A random-field ferromagnet on the triangular lattice, repeating every 12 sites

The infinite triangular lattice consists of the integer points (x, y), with metric R² = x² + xy + y². Spins σ = ±1 have H = −Σ J σσ′ − Σ η σ, with bonds on the pairs at R² = 1. The couplings have periods (4,0) and (0,3). Counting x from 0 along each row, the rows y = 0 to 2 of a cell are abcd, efgh, ijkl. Two letters name a bond, which may cross into the next cell. Unless listed, J = 1 and η = 0.

Sample 1: η = −1 on h, i, l; η = 2 on k; η = −4 on d, f, g; η = −5 on c; η = 5 on a; η = 6 on b, e.
Sample 2: η = −1 on c; η = −2 on b; η = −4 on e, i; η = 5 on g; η = −6 on j.
Sample 3: η = −1 on f; η = 1 on e, i; η = 2 on d; η = −3 on g; η = 3 on k, l; η = −5 on c; η = −6 on h.
Sample 4: η = 1 on k, l; η = −2 on i; η = 2 on b; η = −3 on d; η = −4 on a; η = 4 on h; η = 6 on c, e, f, g.

Bound each sample's ground-state energy per cell, E₀, over all configurations of the infinite lattice.

Per cell, E = −S + 2W, where S is the sum of the strengths |J| and |η|, and W is that sum over the broken (positive) terms. A path of bonds between opposite fields, written [a…b], must break a bond or an end's field. If such paths are weighted so that those through each term add to at most its strength, their total weight is at most W. Those tried here repeat no letter and have at most 6 terms.

Sample 1 has S = 75. Its shortest candidates have 3 terms ([ad], [ah], [ai], [bc], [bf], [ck], [ef], [eh], [ei], [el], [gk], [hk], [kl]), and the best weights give W ≥ 9. Breaking ad, bc, bf, ck, ef, gk, h, i, l in every cell (a single letter is a field) would pay for these, but gives [aif] no break. Allowing up to 4 terms (92 candidates) gives 14.
The certificate puts weight 1 on [ad], [bf], [bc], [ei], [el], [ef], [eh], [gk], [aif], [ajf], [ahg], [bjg], [bkc], [dlk]. So E₀ ≥ −75 + 2·14 = −47.
Setting σ = +1 only on a, b, e breaks ad, ah, ai, aj, bc, bf, bj, bk, ef, eh, ei, el, k, so W = 14 and E₀ = −47. The shortest paths proved 64% of W. A ground state can break terms with spare strength only at zero density, and here these are ab, ae, be, cd, cf, cg, cl, dg, dh, di, fg, hk, hl, ij, il, jk, a, b, c, d, e, g.

Sample 2 has S = 58. Its shortest candidates have 3 terms ([cg], [gj]), and the best weights give W ≥ 2. Breaking cg, gj in every cell would pay for these, but gives [bfg] no break. Allowing up to 4 terms (16 candidates) gives 5.
The certificate puts weight 1 on [cg], [gj], [ehg], [gkj], [gdi]. So E₀ ≥ −58 + 2·5 = −48.
Setting σ = −1 on the whole cell breaks g, so W = 5 and E₀ = −48. The shortest paths proved 40% of W.

Sample 3 has S = 61. Its shortest candidates have 3 terms ([cd], [ck], [cl], [dg], [dh], [ef], [eh], [fi], [gk], [hk], [hl]), and the best weights give W ≥ 9. Breaking ck, cl, gk, hk, hl, d, e, f in every cell would pay for these, but gives [cfi] no break. Allowing up to 4 terms (66 candidates) gives 10.
The certificate puts weight 1 on [ck], [cl], [cd], [dg], [eh], [fi], [gk], [hl], [hk], [hdl]. So E₀ ≥ −61 + 2·10 = −41.
Setting σ = −1 on the whole cell breaks d, e, i, k, l, so W = 10 and E₀ = −41. The shortest paths proved 90% of W.

Sample 4 has S = 77. Its shortest candidates have 3 terms ([ab], [ae], [ah], [cd], [dg], [dh], [dl], [ei], [fi], [il]), and the best weights give W ≥ 8. Breaking ab, ae, ah, d, i in every cell would pay for these, but gives [aie] no break. Allowing up to 4 terms (79 candidates) gives 9.
The certificate puts weight 1 on [ae], [ah], [ab], [cd], [dh], [dg], [ei], [il], [ajf]. So E₀ ≥ −77 + 2·9 = −59.
Setting σ = +1 on the whole cell breaks a, d, i, so W = 9 and E₀ = −59. The shortest paths proved 89% of W.

All this took 0.3 s, with the cell's paths already listed.